Choosing moments to bound the energy of a C₁₂H₁₀ cation with one square and one hexagon in the Hubbard model

The neutral parent is C₁₂H₁₀, with the SMILES C=Cc1ccc(C2=CC=C2)cc1. Its 12 carbons, numbered in that order, have one π orbital each, and the 13 bonds are 1–2–…–10, 11–12, 3–12, 6–11 and 7–10. The Hamiltonian is H = −t Σ hᵢⱼ + U Σ nᵢ↑nᵢ↓, where hᵢⱼ = Σσ (c†ᵢσ cⱼσ + h.c.) hops along a bond. Here t = 1 and U = 8, so energies are in units of t.

E₀ is the lowest energy of this finite lattice model with 11 π electrons. Which of 10 families of constraints raise a lower bound on it most cheaply?

Bounds are rounded outwards (lower ones down, upper ones up), and in the table of candidates, shares between 1.5% and 2% are rounded down. Unless stated otherwise, gaps and percentages come from the printed numbers.

The Hückel levels are ±2.334, ±2, ±1.414, ±1, ±0.742 and 0 (twice), so 11 free electrons leave an open shell, with one in the two orbitals at 0, at a total of −14.98. With the interaction, the best determinant found, with Sᶻ = 3/2, gives E₀ ≤ −4.225, and a Lanczos vector of spin 1/2 over 731,808 determinants gives E₀ ≤ −5.812. Their difference, 1.587, serves as the correlation energy.

A ground state chosen with total Sᶻ = ½ makes the matrix ⟨A†B⟩ positive semidefinite for A, B in any list of operators, and has ⟨A†(Σnᵢ − 11)⟩ = ⟨A†(Sᶻ − ½)⟩ = 0, so the least ⟨H⟩ under these conditions is a lower bound. The first list has 1, cᵢσ, nᵢ, nᵢ↑nᵢ↓, cᵢ↑cᵢ↓, the spins Sᵢ and their adjoints. Averaging over the four permutations of the atoms that preserve H leaves 538 unknown moments, and the bound is −14.982, which up to rounding is no better than dropping the interaction. No state has the optimal moments found. They make atom 2 empty, single and double with probabilities p₀ = 0.0003, p₁ = 0.9997 and p₂ = 0.0000, for which Cauchy–Schwarz limits √(⟨h₁₂⟩² + ⟨h₂₃⟩²) to √(8p₁)(√p₀ + √p₂) = 0.05, yet they have √(1.776² + 0.865²) = 1.98.

At atom 3 the equations of motion are
  [c₃↑, H] = −c₂↑ − c₄↑ − c₁₂↑ + 8n₃↓c₃↑,
  [n₃↓c₃↑, H] = 8n₃↓c₃↑ − (n₃↓c₂↑ − S⁻₃c₂↓ + c†₂↓c₃↑c₃↓) − (n₃↓c₄↑ − S⁻₃c₄↓ + c†₄↓c₃↑c₃↓) − (n₃↓c₁₂↑ − S⁻₃c₁₂↓ + c†₁₂↓c₃↑c₃↓).
They suggest some of these 10 candidates, each taken together with adjoints, spin-rotated images and i ↔ j:
- Hubbard operators: nᵢ↓cᵢ↑ on the 12 atoms
- hops: Σσ c†ᵢσ cⱼσ on the 13 bonds
- singlet pairs: cᵢ↑cⱼ↓ − cᵢ↓cⱼ↑ on the 13 bonds
- spin-dressed electrons: Sᶻᵢcⱼ↑ + S⁻ᵢcⱼ↓ on the 13 bonds
- pair-dressed holes: c†ⱼ↓cᵢ↑cᵢ↓ on the 13 bonds
- electron triples: cᵢ↑cᵢ↓cⱼ↑ on the 13 bonds
- spin-dressed Hubbard operators: Sᶻᵢ(nⱼ↓ − ½)cⱼ↑ + S⁻ᵢ(nⱼ↑ − ½)cⱼ↓ on the 13 bonds
- distant spin dressings: Sᶻᵢcₖ↑ + S⁻ᵢcₖ↓ on the 15 pairs i, k two bonds apart
- distant hops: c†ᵢσ cₖσ′ on the 15 pairs i, k two bonds apart
- two-site density matrices: ρ ⪰ 0 on the 13 bonds

Each round tries every candidate left. The table gives the share of the remaining gap that it closes, and in brackets the moments that it adds. Of those that close at least 2% and a third of the round's largest share, the best per added moment is kept. A row ends when its family is kept, and too large means over 3500 moments. Nothing tried in round 5 reaches 2%, so we stop there. Figures for sets whose bounds aren't printed use unrounded values.

candidate | round 1 | round 2 | round 3 | round 4 | round 5
Hubbard operators | 79% (234) | 68% (186)
hops | 43% (298) | 29% (266) | 0% (266) | <0.1% (248) | 0% (248)
singlet pairs | 47% (117) | 31% (101) | 0% (101) | 0% (101) | 0% (101)
spin-dressed electrons | 0% (601) | 33% (553) | 37% (809)
pair-dressed holes | 45% (542) | 18% (510) | 3% (766) | 10% (1221) | too large
electron triples | 0% (376) | 5% (344) | 0% (344) | 1% (322) | <0.1% (322)
spin-dressed Hubbard operators | 0% (648) | 11% (600) | 7% (809) | 47% (1188)
distant spin dressings | 0% (712) | 20% (712) | 24% (927) | 29% (1541) | too large
distant hops | 0% (1119) | 12% (1119) | 1.7% (1085) | 9% (1002) | too large
two-site density matrices | 48% (48)

round | added | moments | largest block | seconds for the kept set | E₀ ≥ | gap/correlation energy
1 | two-site density matrices | 586 | 26 | 0.7 | −10.606 | 302%
2 | Hubbard operators | 772 | 26 | 0.9 | −7.355 | 97%
3 | spin-dressed electrons | 1581 | 34 | 3.7 | −6.781 | 61%
4 | spin-dressed Hubbard operators | 2769 | 50 | 15 | −6.322 | 32%

The spin-dressed electrons work together with the two-site density matrices: they raise the bound by under 0.001 in round 1, but by 1.560 in round 2. Once the two-site density matrices are in, the gain from pair-dressed holes falls from 4.084 to 0.867. Leaving one family out of the final set multiplies its gap by 1.50 (two-site density matrices), 5.2 (Hubbard operators), 2.8 (spin-dressed electrons) and 1.90 (spin-dressed Hubbard operators).

Here are some uncertified moments of the optima found, beside the symmetry-averaged trial state's. Some spin correlations are left out.

moment | round 1 | round 2 | round 4 | trial state
⟨n₁⟩ | 0.752 | 0.987 | 0.975 | 0.971
⟨n₂⟩ | 0.759 | 0.954 | 0.947 | 0.939
⟨n₃⟩ | 0.932 | 0.875 | 0.877 | 0.853
⟨n₄⟩ | 0.936 | 0.917 | 0.912 | 0.904
⟨n₅⟩ | 0.945 | 0.915 | 0.909 | 0.895
⟨n₁↑n₁↓⟩ | 0.011 | 0.025 | 0.023 | 0.021
⟨n₂↑n₂↓⟩ | 0.024 | 0.039 | 0.036 | 0.034
⟨n₃↑n₃↓⟩ | 0.046 | 0.045 | 0.044 | 0.036
⟨n₄↑n₄↓⟩ | 0.040 | 0.034 | 0.035 | 0.034
⟨n₅↑n₅↓⟩ | 0.041 | 0.034 | 0.034 | 0.032
⟨h₁₂⟩ | 0.975 | 0.878 | 0.840 | 0.830
⟨h₂₃⟩ | 1.101 | 0.815 | 0.655 | 0.607
⟨h₃₄⟩ | 1.166 | 0.828 | 0.761 | 0.657
⟨h₄₅⟩ | 1.135 | 0.877 | 0.856 | 0.888
⟨h₅₆⟩ | 1.133 | 0.828 | 0.741 | 0.649
⟨S₁·S₂⟩ | – | – | −0.566 | −0.553
⟨S₂·S₃⟩ | – | – | −0.266 | −0.203
⟨S₃·S₄⟩ | – | – | −0.308 | −0.199
⟨S₄·S₅⟩ | – | – | −0.434 | −0.450

The mean occupations per one-electron orbital, each rounded on its own, are:

level | round 1 | round 2 | round 4 | trial state
−2.334 | 1.955 | 1.841 | 1.727 | 1.647
−2.000 | 1.968 | 1.779 | 1.665 | 1.603
−1.414 | 1.829 | 1.588 | 1.528 | 1.471
−1.000 | 1.820 | 1.406 | 1.445 | 1.504
−0.742 | 1.619 | 1.276 | 1.310 | 1.245
0.000 | 0.817 | 0.861 | 0.827 | 0.830
0.742 | 0.074 | 0.482 | 0.427 | 0.437
1.000 | 0.008 | 0.384 | 0.352 | 0.421
1.414 | 0.033 | 0.220 | 0.322 | 0.351
2.000 | 0.026 | 0.134 | 0.293 | 0.350
2.334 | 0.036 | 0.168 | 0.276 | 0.311

With the multipliers checked in interval arithmetic, the families kept give −6.322 ≤ E₀ ≤ −5.812. For other values of U, here is the bracket with the first list and Hubbard operators, and the share of it that one more family closes. Families that would need 1800 moments or more in the original model are left out.

U | 1 | 2 | 4 | 16
E₀ ≤ | −12.747 | −10.912 | −8.317 | −4.129
E₀ ≥ | −12.991 | −11.602 | −9.715 | −6.268
hops | 0% | 0% | 0% | <0.1%
singlet pairs | 0% | 0% | 0% | <0.1%
spin-dressed electrons | 54% | 56% | 51% | 51%
pair-dressed holes | 10% | 6% | 4% | 2%
electron triples | 0% | 0% | 0% | 0%
spin-dressed Hubbard operators | 7% | 8% | 8% | 24%
distant spin dressings | 55% | 48% | 38% | 32%
two-site density matrices | 4% | 3% | 5% | 49%